Raising a lower bound a few operators at a time: 5 electrons in 4 orbitals of H₃C···Cl···OCHO with Cl 2.01 Å from C2 and 2.37 Å from O6

The reacting complex H₃C···Cl···OCHO, with Cl 2.01 Å from C2 and 2.37 Å from O6, in a straight line. We keep 5 electrons in 4 localized ROHF/6-31G orbitals of the doublet, and freeze the other 44. Filled in the mean field: 1 = s(Cl), 2 = σ(Cl–C2). Half filled: 3 = p(O6). Empty: 4 = σ*(Cl–C2).

Let a_p and b_p remove an up and a down electron from orbital p, and E_pq = a_p†a_q + b_p†b_q. Then H = Σ h_pq E_pq + ½ Σ (pq|rs) (E_pq E_rs − δ_qr E_ps) is defined by these rounded integrals, with h_pq = h_qp and (pq|rs) = (qp|rs) = (rs|pq). Any others are set to zero. That can drop small repulsion integrals, apart from their mean field, which we add to h. With that and the rounding, this H is only a model of the active space. Energies are in millihartree.
h11 = −2609, h22 = −2089, h33 = −1538, h44 = −1497, h12 = −184, h13 = −39, h14 = −22, h23 = −9, h24 = −277, h34 = −7
(11|11) = 599, (11|22) = 416, (11|33) = 258, (11|44) = 372, (22|22) = 508, (22|33) = 194, (22|44) = 474, (33|33) = 767, (33|44) = 185, (44|44) = 510
(12|12) = 51, (13|13) = 8, (14|14) = 45, (23|23) = 12, (24|24) = 134, (34|34) = 10
(11|12) = −20, (11|13) = 36, (11|14) = −30, (11|23) = −11, (11|24) = 132, (11|34) = −9, (22|12) = 51, (22|13) = 19, (22|14) = 43, (22|23) = −34, (22|24) = 18, (22|34) = 18, (33|12) = −34, (33|13) = −41, (33|14) = −28, (33|23) = 64, (33|24) = 38, (33|34) = −56, (44|12) = 31, (44|13) = 17, (44|14) = 35, (44|23) = −36, (44|24) = −50, (44|34) = 28
(12|14) = 47, (12|23) = −8, (12|24) = 4, (12|34) = 6, (13|14) = −2, (13|23) = −7, (13|24) = 8, (13|34) = 3, (14|23) = −7, (14|24) = −9, (14|34) = 7, (23|24) = 12, (23|34) = −9, (24|34) = −21

E₀ is the lowest energy of this finite-basis H for 5 electrons with total spin 1/2. ⟨H⟩ is linear in the moments γ_pq = ⟨E_pq⟩ and Γ(pq|rs) = ⟨E_pq E_rs⟩ − δ_qr γ_ps, the spin-free one- and two-electron reduced density matrices (RDMs). As H is real, we can take the state to be real, with γ_pq = γ_qp and Γ(pq|rs) = Γ(rs|pq) = Γ(qp|sr). Minimizing ⟨H⟩ over all values of the moments that meet a chosen set of necessary conditions is a semidefinite program, and gives a lower bound (the variational 2-RDM method, or bootstrap).

Our operators are the excitations E_pq, the triplet excitations M_pq = √6 b_p†a_q, the singlet pairs S_pq = b_q a_p + b_p a_q, the triplet pairs T_pq = √6 a_q a_p, the hole pairs S† and T†, and c_p = √2 a_p and c†. The square roots only clear fractions. Averaging a state over all directions of its spin leaves γ and Γ unchanged, so we always do so, for trial states too. Then γ and Γ determine the averages of our operators' products. Normal ordering gives
⟨M_pq†M_rs⟩ = 3δ_pr γ_qs − Γ(qp|rs) − 2Γ(qs|rp)
⟨S_pq†S_rs⟩ = Γ(pr|qs) + Γ(ps|qr)
⟨T_pq†T_rs⟩ = Γ(pr|qs) − Γ(ps|qr)
⟨c_p†c_q⟩ = γ_pq
For holes, replace γ_pq by 2δ_pq − γ_pq, and add 2δ_pq w_rs + 2δ_rs w_pq − δ_ps w_rq − δ_rq w_ps to each Γ(pq|rs), where w = δ − γ.

The N-representability conditions that we impose are:
- Sum rules, two for the number of electrons and one for the total spin: Σ γ_pp = 5, Σ_r Γ(pq|rr) = 4γ_pq and Σ Γ(pq|qp) = −4.
- Box bounds: 0 ≤ γ_pp ≤ 2, 0 ≤ Γ(pp|qq) ≤ 4, and any other γ is within ±1 and Γ within ±2.
- ⟨A†A⟩ ≥ 0 for each single operator A above.
- The square O†O has ⟨O†O⟩ ≥ 0 for every real combination O of the operators in a chosen basis, so that their moment matrix ⟨A†B⟩ is positive semidefinite. It has a block for each type of operator, and the constant 1 counts as type E. Complete blocks give the P (S, T), Q (S†, T†) and G (E, M) conditions.

This H is small enough to diagonalize, so we do that first. To make a trial state, we take the main kets of the exact lowest state, and optimize and round their amplitudes. This trial state, which we don't normalize, gives an upper bound. In its kets, pq creates the singlet pair a_p†b_q† + a_q†b_p†, pp creates a_p†b_p†, and a lone p creates a_p†.
ψ = 500|11 22 3⟩ − 72|11 44 3⟩ + 17|11 23 4⟩ − 15|11 44 2⟩ − 13|12 44 3⟩ − 11|22 44 3⟩ + 10|11 33 4⟩ + 6|11 22 4⟩ − 5|13 22 4⟩ − 5|14 33 2⟩ + 4|22 44 1⟩ + 2|14 22 3⟩
Its energy is U ≈ −7403.248, and its correlation energy, counted from its first ket, is 22. The orbitals hold 2.00, 1.95, 1.00 and 0.05 electrons. By the gap we mean U minus the lower bound, and by a gain or loss a rise or fall of the lower bound. We also solve with complete blocks beforehand, and use that bound and E₀ to judge our progress and decide when to stop.

We start with these operators in the basis:
Complete blocks: E, S†, T
The bound is then −7409.48.

At each step we look for single operators or small groups that would rule out the current minimizer, and shortlist them, mainly by cheap estimates that use ψ. We try each candidate by solving again, and keep the one that raises the bound most per operator. Those that we show or work through are picked afterwards: the winner, and a sample that favours large gains and violations. Choices are made before rounding, and ties or very near ties are broken arbitrarily. Gains, losses and computed bounds follow from the rounded gaps, so a very small gain or loss shows as zero. Moments, matrix entries, weights and other diagnostics are each rounded from unrounded values, so they can disagree in the last digits, or show as zero when small. Numbers are computed in floating point unless they are called proved. Proved bounds are rounded outwards, and the windows between them come from the printed numbers, as do percentages. By the minimizer we mean the optimal moments, taken near their analytic centre if they aren't unique.

The dual solution is a certificate: it writes ⟨H⟩ as the bound plus nonnegative terms, such as weighted squares. A term's slack is its value in ψ, so the slacks add up to the gap and show where the bound, or ψ, falls short. In a tight certificate, an operator's square can therefore have a large weight only if the operator nearly annihilates ψ. A certificate's split into squares isn't unique, so squares that we quote in different places can come from different splits. If a square averages to −v at the minimizer, forcing it up to zero should raise the bound by about kv²/2, where k is its stiffness. A new operator often gains more than that, since it allows other squares too. One extra solve gives the stiffness of every square: 1/k = gᵀ(∇²Φ)⁻¹g, where g is the gradient of that average with respect to the independent moments, and Φ = −μ Σ log det is the interior-point solver's barrier, summed over the blocks and scalar inequalities, at the central path's point with μ = gap/200.

Step 1. The gap is 6.23. We try 22 candidates, and show 12.
Terms with most slack, taking at most one from each block: the square of E44 − 0.97 E24 + 0.88 E22 − 3.5 + … with weight 80 has 1.9; the square of S23† − 0.67 S14† − 0.53 S22† − 0.42 S24† + … with weight 33 has 1.0.
(a) The minimizer has Γ(12|22) = 0.021 (0.002 in ψ; coefficient 102 in ⟨H⟩, counting every term with this moment), γ22 = 1.941 (1.954 in ψ), Γ(11|22) = 3.869, Γ(12|21) = −1.93 and Γ(22|22) = 1.941. For O = M22 + 0.9 M12,
⟨O†O⟩ = [3γ22 − 3Γ(22|22)] + 0.81[3γ22 − 2Γ(11|22) − Γ(12|21)] − 5.4Γ(12|22) = 0.000 + 0.012 − 0.113 = −0.101, against 0.006 in ψ.
Adding M12 and M22 would give the enlarged matrix the lowest eigenvalue −0.056, whose eigenvector's square has stiffness 550, which suggests a gain of 0.86. They gain 1.62.
(b) The minimizer has Γ(24|24) = −0.333 (−0.28 in ψ; coefficient 134 in ⟨H⟩), Γ(22|44) = 0.025 (0.010 in ψ), γ44 = 0.065 and Γ(24|42) = 0.006. For O = M24 − 0.2 M42,
⟨O†O⟩ = [3γ44 − 2Γ(22|44) − Γ(24|42)] + 0.04[3γ22 − 2Γ(22|44) − Γ(24|42)] + 1.2Γ(24|24) = 0.139 + 0.231 − 0.400 = −0.030, against 0.030 in ψ.
Adding M24 and M42 would give eigenvalue −0.035 and stiffness 1600, so we expect 1.0. They gain 0.76.
(c) The minimizer has γ12 = 0.0256 (0.010 in ψ; coefficient −368 in ⟨H⟩) and γ11 = 1.9924. For O = c1† + 0.4 c2†,
⟨O†O⟩ = [2 − γ11] + 0.16[2 − γ22] − 0.8γ12 = 0.0076 + 0.0094 − 0.0205 = −0.0035, against 0.0024 in ψ.
Adding c1† and c2† would give eigenvalue −0.0030 and stiffness 42000, so we expect 0.19. They gain 0.24.
Gains from other candidates: M11 and M22 → 0.16; M12, M22 and M44 → 1.87; S22, S23 and S44 → 1.20; S22, S33 and S44 → 0.75; S22 and S44 → 0.67; T12† and T14† → 0.89; T12† and T34† → 0.34; T13† and T23† → 0.61; T14† and T24† → 1.39.
We keep M12 and M22.

Step 2. The gap is 4.61. We try 22 candidates, and show 7.
Terms with most slack: the square of E44 + 0.9 E22 − 0.72 E24 − 2.65 + … with weight 224 has 1.4; the square of S23† − 0.64 S14† + 0.55 S12† − 0.43 S24† + … with weight 29 has 0.8.
(a) The minimizer has Γ(24|24) = −0.307 (−0.280 in ψ; coefficient 134 in ⟨H⟩) and Γ(22|44) = 0.022 (0.010 in ψ). For A = M24, B = M42, C = M43 and D = M33,
⟨A†A⟩ = 3γ44 − 2Γ(22|44) − Γ(24|42) = 0.123
⟨A†B⟩ = −3Γ(24|24) = 0.921, ⟨B†B⟩ = 3γ22 − 2Γ(22|44) − Γ(24|42) = 5.80
⟨A†C⟩ = −3Γ(24|34) = −0.17, ⟨B†C⟩ = 3γ23 − 2Γ(23|44) − Γ(24|43) = 0.08, ⟨C†C⟩ = 3γ33 − 2Γ(33|44) − Γ(34|43) = 2.91
⟨A†D⟩ = −2Γ(23|34) − Γ(24|33) = −0.21, ⟨B†D⟩ = −2Γ(23|34) − Γ(24|33) = −0.21, ⟨C†D⟩ = −3Γ(33|34) = −0.01, ⟨D†D⟩ = 3γ33 − 3Γ(33|33) = 2.99
So O = A − 0.16B + 0.1C + 0.06D has ⟨O†O⟩ = −0.041, against 0.024 in ψ.
Adding M24, M33, M42 and M43 would give eigenvalue −0.044 and stiffness 1800, so we expect 1.7. They gain 1.73.
(b) The minimizer has Γ(44|44) = 0.032 (0.046 in ψ), Γ(24|24) = −0.307 (−0.280 in ψ; coefficient 134 in ⟨H⟩), Γ(24|34) = 0.056 (0.029 in ψ; coefficient −42 in ⟨H⟩), Γ(22|22) = 1.95, Γ(22|23) = 0.02, Γ(22|33) = 1.94 and Γ(23|32) = −0.97. For O = S44 + 0.2 S22 − 0.1 S23,
⟨O†O⟩ = 2Γ(44|44) + 0.08Γ(22|22) + 0.01[Γ(22|33) + Γ(23|32)] + 0.8Γ(24|24) − 0.4Γ(24|34) − 0.08Γ(22|23) = 0.064 + 0.156 + 0.010 − 0.246 − 0.022 − 0.002 = −0.040, against 0.021 in ψ.
Adding S22, S23 and S44 would give eigenvalue −0.046 and stiffness 760, so we expect 0.80. They gain 0.90.
Gains from other candidates: M13 → 0.19; M24 and M42 → 0.72; M24, M42 and M43 → 1.10; M44 → 0.25; S22, S23, S33 and S44 → 0.96.
We keep M24, M33, M42 and M43. To see why M24 and M42 go together, note that M24|11 44 3⟩ = −M42|11 22 3⟩. These kets have amplitudes −72 and 500 in ψ, so they cancel in M24 − 0.14 M42. Its square averages to 0.012 in ψ, against 0.13 for M24 alone. The new certificate has M42 in the square of M24 − 0.38 M22 − 0.3 M12 − 0.14 M42 + …, with weight 65, and its cross terms with M42 supply 56 of the coefficient 134 of Γ(24|24) in ⟨H⟩.

Step 3. The gap is 2.879. We try 22 candidates, and show 9.
Slack in each block or other part of the certificate, leaving out any that rounds to zero: single operators 0.17, E 1.58, M 0.57, S† 0.44, T 0.12.
The minimizer has γ23 = 0.030 (0.007 in ψ; coefficient −18 in ⟨H⟩) and γ14 = 0.027 (0.016 in ψ; coefficient −44 in ⟨H⟩). For A = T12†, B = T24† and C = T13†,
⟨A†A⟩ = 6 − 3γ11 − 3γ22 + Γ(11|22) − Γ(12|21) = 0
⟨A†B⟩ = 3γ14 + Γ(12|24) − Γ(14|22) = 0.016, ⟨B†B⟩ = 6 − 3γ22 − 3γ44 + Γ(22|44) − Γ(24|42) = 0.002
⟨A†C⟩ = −3γ23 + Γ(11|23) − Γ(12|31) = −0.007, ⟨B†C⟩ = Γ(12|34) − Γ(14|32) = 0.008, ⟨C†C⟩ = 6 − 3γ11 − 3γ33 + Γ(11|33) − Γ(13|31) = 0
So O = A − B + 0.7C has ⟨O†O⟩ = −0.051, against 0.0026 in ψ.
Adding T12†, T13† and T24† would give eigenvalue −0.020 and stiffness 2300, so we expect 0.46. They gain 0.555.
Other candidates:
add | lowest eigenvector of the enlarged matrix | eigenvalue −v | eigenvector's square in ψ | k | kv²/2 | gain
M13 | 0.7 M13 + 0.7 M22 − 0.2 M24 + 0.2 M12 + … | −0.013 | 0.0042 | 1600 | 0.14 | 0.265
M13, M44 | 0.7 M13 + 0.5 M44 + 0.5 M22 + 0.09 M24 + … | −0.025 | 0.0048 | 1200 | 0.38 | 0.585
M14, M34 | 0.9 M14 + 0.4 M22 + 0.4 M34 + 0.1 M24 + … | −0.021 | 0.015 | 1300 | 0.29 | 0.689
M14, M34, M41, M44 | 0.8 M14 + 0.4 M44 + 0.3 M34 + 0.3 M22 + … | −0.038 | 0.013 | 750 | 0.54 | 1.380
S22, S23, S33, S44 | 0.7 S33 + 0.7 S44 + 0.1 S22 − 0.09 S23 | −0.057 | 0.0068 | 72 | 0.12 | 0.107
S22, S33, S44 | 0.7 S33 + 0.7 S44 + 0.1 S22 | −0.048 | 0.0065 | 70 | 0.081 | 0.077
T12†, T14† | 0.7 T12† + 0.7 T14† | −0.0060 | 0.00029 | 18000 | 0.32 | 0.469
T13†, T23† | T13† + 0.3 T23† | −0.0055 | 0.0012 | 14000 | 0.21 | 0.291
We keep M14, M34, M41 and M44.

Step 4. The gap is 1.499. We try 22 candidates, and show 8.
Terms with most slack: the square of E44 + E22 + 0.58 E11 − 3.18 + … with weight 265 has 0.35; the square of M14 − 0.79 M24 + 0.31 M22 + 0.13 M42 + … with weight 47 has 0.35; the square of S33† + 0.98 S24† + 0.45 S14† + 0.4 S11† + … with weight 49 has 0.16.
(a) The minimizer has Γ(34|34) = −0.038 (0.00 in ψ; coefficient 10 in ⟨H⟩), Γ(22|22) = 1.95, Γ(23|23) = 0.01, Γ(24|24) = −0.28, Γ(33|33) = 0.002 and Γ(44|44) = 0.047. For O = S33 + 0.9 S44 + 0.1 S22,
⟨O†O⟩ = 2Γ(33|33) + 1.62Γ(44|44) + 0.02Γ(22|22) + 3.6Γ(34|34) + 0.4Γ(23|23) + 0.36Γ(24|24) = 0.004 + 0.076 + 0.039 − 0.137 + 0.004 − 0.101 = −0.115, against 0.015 in ψ.
Adding S22, S33 and S44 would give eigenvalue −0.065 and stiffness 74, so we expect 0.16. They gain 0.149.
(b) The minimizer has γ23 = 0.028 (0.007 in ψ; coefficient −18 in ⟨H⟩). For A = M22 and B = M23,
⟨A†A⟩ = 3γ22 − 3Γ(22|22) = 0.006
⟨A†B⟩ = 3γ23 − 3Γ(22|23) = 0.038, ⟨B†B⟩ = 3γ33 − 2Γ(22|33) − Γ(23|32) = 0.072
So O = A − 0.5B has ⟨O†O⟩ = −0.014, against 0.014 in ψ.
Adding M23 would give eigenvalue −0.014 and stiffness 1600, so we expect 0.16. It gains 0.318.
(c) The minimizer has Γ(11|24) = −0.066 (−0.056 in ψ; coefficient 264 in ⟨H⟩) and Γ(12|41) = 0.033 (0.027 in ψ; coefficient 94 in ⟨H⟩). For A = T12† and B = T14†,
⟨A†A⟩ = 6 − 3γ11 − 3γ22 + Γ(11|22) − Γ(12|21) = 0
⟨A†B⟩ = −3γ24 + Γ(11|24) − Γ(12|41) = −0.0023, ⟨B†B⟩ = 6 − 3γ11 − 3γ44 + Γ(11|44) − Γ(14|41) = 0
So O = A + B has ⟨O†O⟩ = −0.0046, against 0.00058 in ψ.
Adding T12† and T14† would give eigenvalue −0.0023 and stiffness 40000, so we expect 0.11. They gain 0.175.
Gains from other candidates: M13 → 0.276; M32 → 0.080; S33 and S44 → 0.096; T13†, T14† and T24† → 0.162; T13†, T23† and T24† → 0.069.
We keep M23, which moves an electron from p(O6) to σ(Cl–C2) and flips its spin. Since M23 puts an electron into the nearly full σ(Cl–C2), it nearly annihilates ψ, and its square averages to only 0.065 there. The new certificate has M23 in the square of M22 + 0.84 M12 − 0.76 M24 − 0.23 M23 + 0.12 M42 + …, with weight 34, and its cross terms with M23 supply 5.8 of the coefficient 24 of Γ(23|24) in ⟨H⟩.

Step 5. The gap is 1.181. We try 22 candidates, and show 7.
add | eigenvector | −v | in ψ | k | kv²/2 | gain
M11 | 0.7 M22 + 0.6 M11 − 0.2 M23 + 0.09 M24 + … | −0.0052 | 0.0030 | 5200 | 0.070 | 0.139
M13 | 0.7 M13 + 0.5 M44 + 0.3 M22 − 0.3 M24 + … | −0.0080 | 0.0040 | 1700 | 0.054 | 0.066
M32 | 0.7 M24 − 0.6 M22 − 0.2 M14 − 0.03 M32 + … | −0.0019 | 0.0051 | 16000 | 0.029 | 0.071
S22, S33, S44 | 0.7 S33 + 0.7 S44 + 0.1 S22 | −0.039 | 0.0065 | 69 | 0.052 | 0.054
S23, S33, S44 | 0.9 S33 + 0.4 S44 − 0.07 S23 | −0.020 | 0.020 | 110 | 0.022 | 0.031
T12†, T14† | 0.7 T12† + 0.7 T14† | −0.0016 | 0.00029 | 48000 | 0.061 | 0.112
T14†, T24† | 0.9 T14† + 0.4 T24† | −0.0011 | 0.00029 | 62000 | 0.038 | 0.080
We keep M11, which flips the spin in s(Cl). The new certificate has M11 in the square of M14 + 0.78 M22 + 0.62 M12 + 0.49 M11 + …, with weight 48.

Step 6. The gap is 1.042. We try 20 candidates, and show 8.
Slack by part: single operators 0.03, E 0.34, M 0.49, S† 0.18.
Terms with most slack: the square of M24 − 0.83 M14 − 0.55 M22 − 0.37 M12 + … with weight 43 has 0.31; the square of E22 + 0.95 E44 + 0.53 E11 − 3.09 + … with weight 299 has 0.26.
(a) The minimizer has γ44 = 0.0510 (0.0491 in ψ) and γ12 = 0.0107 (0.0096 in ψ; coefficient −368 in ⟨H⟩). For A = T14† and B = T24†,
⟨A†A⟩ = 6 − 3γ11 − 3γ44 + Γ(11|44) − Γ(14|41) = 0
⟨A†B⟩ = −3γ12 + Γ(12|44) − Γ(14|42) = −0.0025, ⟨B†B⟩ = 6 − 3γ22 − 3γ44 + Γ(22|44) − Γ(24|42) = 0.005
So O = A + 0.4B has ⟨O†O⟩ = −0.0012, against 0.00027 in ψ.
Adding T14† and T24† would give eigenvalue −0.0010 and stiffness 75000, so we expect 0.038. They gain 0.070.
(b) The minimizer has Γ(34|34) = −0.026 (0.000 in ψ; coefficient 10 in ⟨H⟩), Γ(33|33) = 0.003 and Γ(44|44) = 0.049. For O = S33 + 0.5 S44,
⟨O†O⟩ = 2Γ(33|33) + 0.5Γ(44|44) + 2Γ(34|34) = 0.006 + 0.025 − 0.052 = −0.021, against 0.025 in ψ.
Adding S33 and S44 would give eigenvalue −0.018 and stiffness 110, so we expect 0.018. They gain 0.026.
(c) The minimizer has Γ(12|23) = 0.013 (0.003 in ψ; coefficient −16 in ⟨H⟩) and Γ(14|43) = 0.0040 (0.0018 in ψ; coefficient 14 in ⟨H⟩). For A = M13, B = M44 and C = M22,
⟨A†A⟩ = 3γ33 − 2Γ(11|33) − Γ(13|31) = 0.0011
⟨A†B⟩ = −Γ(13|44) − 2Γ(14|43) = −0.0060, ⟨B†B⟩ = 3γ44 − 3Γ(44|44) = 0.006
⟨A†C⟩ = −2Γ(12|23) − Γ(13|22) = −0.007, ⟨B†C⟩ = −Γ(22|44) − 2Γ(24|42) = −0.001, ⟨C†C⟩ = 3γ22 − 3Γ(22|22) = 0.015
So O = A + 0.6B + 0.4C has ⟨O†O⟩ = −0.0076, against 0.0058 in ψ.
Adding M13 would give eigenvalue −0.0080 and stiffness 2300, so we expect 0.074. It gains 0.078.
Gains from other candidates: M32 → 0.053; S22, S33 and S44 → 0.060; T13†, T14† and T24† → 0.079; T13† and T23† → 0.002; T13†, T23† and T24† → 0.003.
We keep M13, which moves an electron from p(O6) to s(Cl) and flips its spin. Since M13 puts an electron into the nearly full s(Cl), it nearly annihilates ψ, and its square averages to only 0.0040 there. The new certificate has M13 in the square of M13 − 0.71 M24 + 0.57 M44 + 0.11 M42 + …, with weight 13, and its cross terms with M13 supply −5.7 of the coefficient −14 of Γ(14|23) in ⟨H⟩.

Step 7. The gap is 0.964. We try 15 candidates, and show 7.
add | eigenvector | −v | in ψ | k | kv²/2 | gain
M21 | 0.7 M11 + 0.6 M12 − 0.2 M14 + 0.2 M21 + … | −0.0012 | 0.00049 | 40000 | 0.029 | 0.044
M32 | 0.8 M24 − 0.5 M22 − 0.2 M11 − 0.024 M32 + … | −0.0015 | 0.0024 | 36000 | 0.041 | 0.077
S22, S33, S44 | 0.7 S33 + 0.7 S44 + 0.09 S22 | −0.046 | 0.0064 | 66 | 0.070 | 0.071
S33, S44 | 0.9 S33 + 0.4 S44 | −0.023 | 0.019 | 99 | 0.026 | 0.036
T12†, T14†, T24† | 0.8 T14† + 0.5 T12† + 0.2 T24† | −0.0012 | 0.00015 | 67000 | 0.048 | 0.081
T13†, T14†, T24† | 0.8 T14† + 0.4 T24† − 0.4 T13† | −0.0013 | 0.00010 | 34000 | 0.029 | 0.089
T14†, T24† | 0.9 T14† + 0.3 T24† | −0.00071 | 0.00016 | 110000 | 0.028 | 0.049
We keep M32, which moves an electron from σ(Cl–C2) to p(O6) and flips its spin.

Step 8. The gap is 0.887. We try 15 candidates.
As a check, we then solve for each operator not yet in block M, with these gains: M21 → 0.052; M31 → 0.051.
The best of these is also the best of our candidates. We keep M21, which moves an electron from s(Cl) to σ(Cl–C2) and flips its spin. The new certificate has M21 in the square of M12 + 0.83 M11 + 0.67 M24 + 0.3 M21 + 0.24 M44 + …, with weight 36, and its cross terms with M21 supply −11 of the coefficient −18 of Γ(14|42) in ⟨H⟩.

Step 9. The gap is 0.835. We try 13 candidates, and show 7.
add | eigenvector | −v | in ψ | k | kv²/2 | gain
M31 | 0.8 M24 + 0.5 M14 − 0.2 M22 + 0.013 M31 + … | −0.00049 | 0.00070 | 290000 | 0.035 | 0.044
S22, S33, S44 | 0.7 S33 + 0.7 S44 + 0.09 S22 | −0.053 | 0.0064 | 66 | 0.093 | 0.093
S33, S44 | 0.9 S33 + 0.5 S44 | −0.029 | 0.021 | 93 | 0.039 | 0.060
T12†, T14† | 0.8 T14† + 0.6 T12† | −0.00076 | 0.00029 | 94000 | 0.027 | 0.031
T12†, T14†, T34† | 0.8 T12† + 0.6 T14† + 0.011 T34† | −0.0010 | 0.00015 | 83000 | 0.042 | 0.038
T12†, T34† | T12† + 0.018 T34† | −0.00040 | 0.00020 | 97000 | 0.008 | 0.008
T13†, T14†, T24† | 0.8 T14† + 0.4 T24† − 0.4 T13† | −0.00085 | 0.000069 | 58000 | 0.021 | 0.061
We keep M31, which moves an electron from s(Cl) to p(O6) and flips its spin.

With 16 operators added, the bound is −7404.039 and the gap is 0.791. We stop here, because little is left to gain in this way.

To judge what completing one block would gain, we can add up kv²/2 over the negative eigenvectors that it would have at the last minimizer:
block | lowest eigenvalue | Σ kv²/2 | gain
S | −0.061 | 0.13 | 0.209
T† | −0.0012 | 0.055 | 0.078
Completing every block, which gives all of P, Q and G, would leave a gap of 0.508. Adding the T1 and T2 conditions as well, ⟨O†O + OO†⟩ ≥ 0 for every cubic O, would leave 0.055.

To see which of the first 8 choices still matter, we take each out of the final basis in turn:
operators | gain when added | loss if removed now
M12, M22 | 1.62 | 0.382
M24, M33, M42, M43 | 1.73 | 2.003
M14, M34, M41, M44 | 1.380 | 1.357
M23 | 0.318 | 0.130
M11 | 0.139 | 0.093
M13 | 0.078 | 0.086
M32 | 0.077 | 0.089
M21 | 0.052 | 0.045

The sum-of-squares certificate for the conditions that we chose, rounded to rational numbers and verified in exact arithmetic, proves E₀ ≥ −7404.039. These are some of its main squares:
weight | operator | slack
339 | E22 + 0.97 E44 + 0.68 E11 − 3.38 + … | 0.22
198 | S14† + 0.35 S12† + 0.2 S24† − 0.14 S23† + … | 0.01
145 | M14 − 0.17 M12 + 0.17 M11 + 0.12 M24 + … | 0.06
131 | E24 − 0.46 E12 + 0.41 E11 − 0.79 + … | 0.07
91 | M24 + 0.27 M11 − 0.24 M22 − 0.14 M42 + … | 0.12
84 | S11† + 0.48 S12† + 0.42 S22† + 0.32 S24† + … | 0.02
The sum E22 + E44 counts the electrons in σ(Cl–C2) and σ*(Cl–C2) together, and that number fluctuates much less than its parts: its variance is 0.0052 in ψ, against 0.085 for E22 alone.

With the trial state, we have proved −7404.039 ≤ E₀ ≤ −7403.247, a window of 0.792, or 3.6% of ψ's correlation energy. Our earlier diagonalization gave E₀ ≈ −7403.302, so the lower bound is off by 0.737 and the upper by 0.055.